Lower bounds from spin-reflection positivity for a C₁₂H₁₂ hydrocarbon with one hexagon in the Pariser–Parr–Pople model

The molecule is C₁₂H₁₂, with the SMILES C=CC=C1C=CC(=C)C(=C)C1=C. Its 12 carbons, numbered in that order, have one π orbital each, and the 12 bonds are 1–2–…–8, 9–10, 11–12, 4–11, 7–9 and 9–11. The Hamiltonian is H = −Σ tᵢⱼhᵢⱼ + U Σ nᵢ↑nᵢ↓ + Σ Vᵢⱼ(nᵢ − 1)(nⱼ − 1), where hᵢⱼ = Σσ (c†ᵢσ cⱼσ + h.c.) hops along a bond. The hopping tᵢⱼ is 2.2 eV on 2–3, 4–5, 4–11, 6–7, 7–9 and 9–11, and 2.6 eV on the other bonds, with U = 11.26 eV. The geometry is idealized as flat, with bonds of 1.4 Å, regular rings, radial bonds from the rings and 120° angles in the chains; 1–2–3–4 and 2–3–4–11 are trans. The last sum has each pair of atoms once. At r Å apart, Vᵢⱼ is Ohno's form U/√(1 + (Ur/14.4)²) rounded to 0.01 eV, which at the shortest distances gives 7.59 eV at 1.40 Å, 5.25 eV at 2.425 Å and 4.68 eV at 2.80 Å.

E(M) is the lowest energy of this finite lattice model with 12 π electrons and Sᶻ = M, that is, with total spin at least M. We certify these energies and the spin gap.

Bounds are rounded outwards (lower ones down, upper ones up), unless marked ≈. Differences and percentages come from the printed numbers, and errors marked < are rounded up.

Atoms 1, 3, 5, 7, 10 and 11 form one sublattice, against six in the other, and we start from half the difference, M = 0. Exchange particles and holes for the down spins, with a sign on one sublattice. A state becomes a 924×924 matrix W, indexed by the occupations a of six up electrons and b of six down holes. H acts as L(W) = TW + WT + D∘W, where T is the spinless hopping, ∘ multiplies entries, and D(a, b) = ½Σᵢⱼ Vᵢⱼ(aᵢ − bᵢ)(aⱼ − bⱼ) with Vᵢᵢ = 11.26 eV. Moving one electron from atom 1 to 2 costs D = 11.26 − 7.59 = 3.67 eV. The matrix V has no eigenvalue below 1.59 eV, so the cross term −a·Vb is minus a Gram matrix.

Replacing a Hermitian W by |W| can't raise that term and changes no other, so some lowest state has W₀ ⪰ 0 (Lieb). If W ≻ 0 and L(W) ⪰ eW, then E(0) tr(W₀W) = tr(W₀L(W)) ≥ e tr(W₀W). This matrix form of Barta's bound needs only 924×924 factorizations for 853,776 amplitudes. The Hückel levels are ±5.471, ±4.115, ±3.369, ±2.900, ±1.402 and ±1.002 eV. W = 1 has L(W) = 2T, so the lowest six give e ≈ 2×(−18.259) = −36.518 eV. The best determinant found gives −24.33036 eV and a converged Lanczos vector −26.25598 eV. Errors below are measured from the latter, as shares of the correlation energy between the two, 1.92562 eV.

The matrix exp(−βT) is a projected spin-density-wave state, and multiplying its entries by exp(−gD), a Jastrow factor, keeps it positive (β and g are in 1/eV). With tr W² = 1 and δ = 10⁻⁷ added to the diagonal, the largest e and the Rayleigh quotient bracket E(0) (a dash is below −100):

β | g = 0 | g = 0.02 | g = 0.05 | g = 0.07 | g = 0.1
0.3 | [−37, −23.2] | [−28.9, −22.9] | [−28.2, −22.2] | [−28.5, −21.6] | [−29.1, −20.6]
0.5 | [–, −24.7] | [−74, −25.0] | [−29.5, −25.1] | [−27.24, −24.9] | [−28.1, −24.4]
0.7 | [–, −24.7] | [–, −25.31] | [−45, −25.77] | [−29.3, −25.85] | [−28.3, −25.66]
1.5 | [–, −24.1] | [–, −24.9] | [−73, −25.71] | [−55, −25.98] | [−43, −26.07]
3 | [–, −24.0] | [–, −24.8] | [–, −25.61] | [–, −25.91] | [−97, −26.03]
10 | [–, −24.0] | [–, −24.8] | [–, −25.61] | [–, −25.90] | [–, −26.03]

The best lower bound here, at β = 0.5 and g = 0.07, errs by 51%, and the best upper bound, at β = 1.5 and g = 0.1, by 9.7%. The latter state's own lower bound is worse than that of W = 1. Lanczos vectors grown from W = 1 needn't be positive, so δ is tuned for their lower bounds.

steps | least eigenvalue of W | δ | E(0) ≥ | error | E(0) ≤ | error
4 | −0.04 | 0.1 | −31.33 | 264% | −20.156 | 317%
8 | −0.01 | 0.1 | −27.73 | 77% | −25.443 | 42%
12 | −0.007 | 0.1 | −29.75 | 181% | −26.215 | 2.1%
16 | −4×10⁻⁴ | 0.01 | −28.92 | 138% | −26.2546 | 0.072%
24 | −2×10⁻⁵ | 10⁻⁴ | −26.37 | 5.9% | −26.25597 | 0.00052%
32 | −2×10⁻⁶ | 10⁻⁵ | −26.279 | 1.2% | −26.25598 | <0.0006%

After 86 Lanczos steps, W's eigenvalues begin 0.907, 0.216, 0.174, 0.158 and 0.146, and 18 of the 924 are below 10⁻⁷. With δ = 10⁻⁹ it proves −26.25599 ≤ E(0) ≤ −26.25598 eV, in 7.9 s. Other sectors go the same way.

M | size of W | free electrons | E(M) ≥ | E(M) ≤ | E(M) − E(M − 1)
0 | 924 | −36.518 | −26.2560 | −26.2559 | –
1 | 792 | −34.514 | −24.5436 | −24.5435 | [1.7123, 1.7125]
2 | 495 | −31.710 | −22.4324 | −22.4323 | [2.1111, 2.1113]
3 | 220 | −25.910 | −18.0908 | −18.0907 | [4.3415, 4.3417]
4 | 66 | −19.172 | −13.2236 | −13.2234 | [4.8671, 4.8674]
5 | 12 | −10.942 | −7.2768 | −7.2767 | [5.9466, 5.9469]
6 | 1 | 0.000 | 0.0000 | 0.0000 | [7.2767, 7.2768]

So the ground state is a singlet, and the lowest state of higher spin is 1.7123 to 1.7125 eV above it, against 2.004 eV for free electrons.